The saturation field of the Hubbard model on a two-dimensional net with triangles, four-rings and three sites per cell

Spin-½ electrons move on an infinite two-dimensional lattice with sites A, B and C in each cell. Each cell's bonds, with the far end's cell offset in brackets, are of four types:
  α: A–B, B–A(0,1)
  β: A–C
  γ: B–C, B–C(0,1)
  δ: B–C(1,0), B–C(1,1)
Coordination numbers are 3 for A, 6 for B, and 5 for C.

  H = −Σ_bonds t T_ij + Σ_sites U d_i,

with T_ij = Σ_σ (c†_iσ c_jσ + h.c.), n_i = n_i↑ + n_i↓ and d_i = n_i↑ n_i↓. Here t = 1 and U = 1. There is n = 1 electron per site. A field adds −ω times the total Sᶻ. What is the least ω = ω_c at which the state with all spins up is a ground state?

Bounds are rounded outwards (lower ones down, upper ones up), and Lanczos's values of Δ up; a tiny safety margin can shift even round values. Percentages come from the printed bounds.

A lower bound on ω_c. The polarized state cannot hop, and is an eigenstate of H with energy 0 per site. If one flipped spin changes H by Δ, a dilute gas of them wins for ω < −Δ. Apply S⁻_B − S⁻_C, summed over the cells R with phase exp(ik·R) at k = (0, 0). Lanczos's recursion from this state has the diagonal elements 0, 1, 168/169, ≈0.99358, ≈1.0210 and squared couplings 19, 507/19, ≈19.978, ≈20.301. Numbers marked ≈ are rounded from exact fractions, which the later steps use. Two vectors give Δ = 0.5 − √(0.25 + 19) ≤ −3.8874, and further ones −5.9912, −6.8355 and −7.2319.
A larger basis has every configuration, up to translation, that H reaches in a few steps from a flip within one site. With 101 of them, the lowest Δ is about −6.973 at k = (0, 0), −6.402 at (0, π/2), −4.839 at (0, π), −5.403 at (2π/3, 2π/3), −5.717 at (π, 0), −5.318 at (π, π/2) and −4.522 at (π, π). At k = (0, 0) the proved bounds are:
steps | configurations | ω_c is at least
1 | 17 | 4.2048
2 | 49 | 6.1566
3 | 101 | 6.9734
4 | 169 | 7.3553
6 | 361 | 7.7016
9 | 785 | 7.8874
The flip can also fall apart. A hole at k = (0, 0) changes H by at most −4.1394, and a distant down electron at k = (0, 0) by at most −3.9243, so ω_c ≥ 8.0637, which is better.

An upper bound. Spread the terms of one cell of H − ωSᶻ − μ Σ n_i over equivalent places in a cluster operator h, or in several (I, II, …). The whole is then a positive sum of symmetric copies of these, so if all spins up is lowest in each, it is an exact ground state. The table has the least ω for which this was proved, with each type of term's total shared equally and with the shares optimized. In equal sharing, each of several clusters counts once for every symmetric copy that it has per cell. Sites are named by position, so B10 is site B of cell (1,0).
row | sites | bonds | equal weights | optimized | excess over 8.0637 | seconds
(a) | A00 C00; A00 B00; B00 C00; B00 C10 | 1β; 1α; 1γ; 1δ | 10.466 | 9.319 | 16% | 0.1
(b) | A00 B00 C00; A00 B00 C10 | 1α 1β 1γ; 1α 1δ | 8.937 | 8.496 | 5.4% | 0.2
(c) | A00 B00 C00; B00 A10 C10 | 1α 1β 1γ; 1β 1δ | 10.745 | 8.501 | 5.4% | 0.2
(d) | A00 B00 C00 C10 | 1α 1β 1γ 1δ | 8.409 | 8.373 | 3.8% | 0.1
(e) | B00 A10 B10 C10 | 1α 1β 1γ 1δ | 8.557 | 8.356 | 3.6% | 0.1
(f) | B00 A01 B01 C01 C11 | 2α 1β 2γ 2δ | 8.329 | 8.292 | 2.8% | 0.2
(g) | B01 B10 A11 B11 C11 | 2α 1β 2γ 1δ | 8.468 | 8.284 | 2.7% | 0.2
(h) | B00 A10 B10 C10 A11 C11 | 2α 2β 2γ 2δ | 8.489 | 8.289 | 2.8% | 0.5
(i) | B00 B01 B10 A11 B11 C11 | 2α 1β 2γ 2δ | 8.436 | 8.240 | 2.2% | 0.6
(j) | A00 B00 C00 A01 B01 C01 C11 | 3α 2β 3γ 2δ | 8.982 | 8.250 | 2.3% | 5
(k) | B00 A01 B01 B10 A11 B11 C11 | 4α 1β 2γ 2δ | 8.456 | 8.238 | 2.2% | 3

Row (b), with sites numbered from 1 as listed, has bonds α 12, β 13, γ 23 in I and α 12, δ 23 in II. At ω = 8.5 and μ = 0.111, take
  h on I = −1.219 T_12 − T_13 − 2 T_23 + 0.58 d_1 + 0.52 d_2 + 0.484 d_3 + 0.886 n_1 − 0.13 n_2 + 0.071 n_3 − 4.495 Sᶻ_1 − 4.422 Sᶻ_2 − 4.409 Sᶻ_3.
  h on II = −0.781 T_12 − 2 T_23 + 0.42 d_1 + 0.48 d_2 + 0.516 d_3 − 0.997 n_1 + 0.019 n_2 − 0.182 n_3 − 4.005 Sᶻ_1 − 4.078 Sᶻ_2 − 4.091 Sᶻ_3.
All spins up has −5.836 and −7.247. With Sᶻ lower by ½, 1, 3/2, … the lowest levels exceed that by about 0.01, 0.002, 0.59, 4.48, 8.91, 13.33 on I; 0.01, 0.002, 1.52, 4.02, 8.10, 12.17 on II. So ω_c ≤ 8.5. The table's 8.496 has a separate certificate, not shown, with less rounded coefficients.

Row (d) has bonds α 12, β 13, γ 23, δ 24. At ω = 8.38 and μ = −0.047, take
  h = −2 T_12 − T_13 − 2 T_23 − 2 T_24 + d_1 + d_2 + 0.512 d_3 + 0.488 d_4 + 0.047 n_1 + 0.047 n_2 + 0.245 n_3 − 0.198 n_4 − 8.38 Sᶻ_1 − 8.38 Sᶻ_2 − 4.337 Sᶻ_3 − 4.043 Sᶻ_4.
All spins up has −12.429. The levels exceed that by about 0.003, 0.005, 1.57, 3.65, 6.66, 11.29, 18.24, 25.14. So ω_c ≤ 8.38. The table's 8.373 has a separate certificate.

Row (f) has bonds α 12 23, β 24, γ 14 34, δ 15 35. At ω = 8.3 and μ = −0.006, take
  h = −2(T_12 + T_23)/2 − T_24 − 2(T_14 + T_34)/2 − 2(T_15 + T_35)/2 + d_2 + (d_1 + d_3)/2 + 0.508 d_4 + 0.492 d_5 + 0.006 n_2 + 0.006(n_1 + n_3)/2 + 0.226 n_4 − 0.22 n_5 − 8.3 Sᶻ_2 − 8.3(Sᶻ_1 + Sᶻ_3)/2 − 4.306 Sᶻ_4 − 3.994 Sᶻ_5.
All spins up has −12.432. The levels exceed that by about 0.002, 0.004, 1.58, 3.53, 5.61, 7.80, 10.46, 14.52, 19.87, 24.90. So ω_c ≤ 8.3. The table's 8.292 has a separate certificate.

Row (i) has bonds α 34 45, β 46, γ 36 56, δ 16 26. At ω = 8.24 and μ = 0.02, take
  h = −2(T_34 + T_45)/2 − T_46 − 2(T_36 + T_56)/2 − 2(T_16 + T_26)/2 + d_4 + 0.398(d_1 + d_2)/2 + 0.602(d_3 + d_5)/2 + d_6 − 0.02 n_4 − 0.119(n_1 + n_2)/2 + 0.099(n_3 + n_5)/2 − 0.02 n_6 − 8.24 Sᶻ_4 − 3.344(Sᶻ_1 + Sᶻ_2)/2 − 4.896(Sᶻ_3 + Sᶻ_5)/2 − 8.24 Sᶻ_6.
All spins up has −12.42. The levels exceed that by about 0.0002, 0.0003, 0.66, 1.52, 2.31, 3.17, 4.23, 5.53, 8.86, 13.63, 19.36, 24.72. So ω_c ≤ 8.24.

Row (k) is best, and equal weights reach only 8.329. Result: 8.0637 ≤ ω_c ≤ 8.238. So no larger complex can lie more than 0.1743 per flip below the best of the trial states. The upper bound comes from row (k), by a separate certificate that is not shown.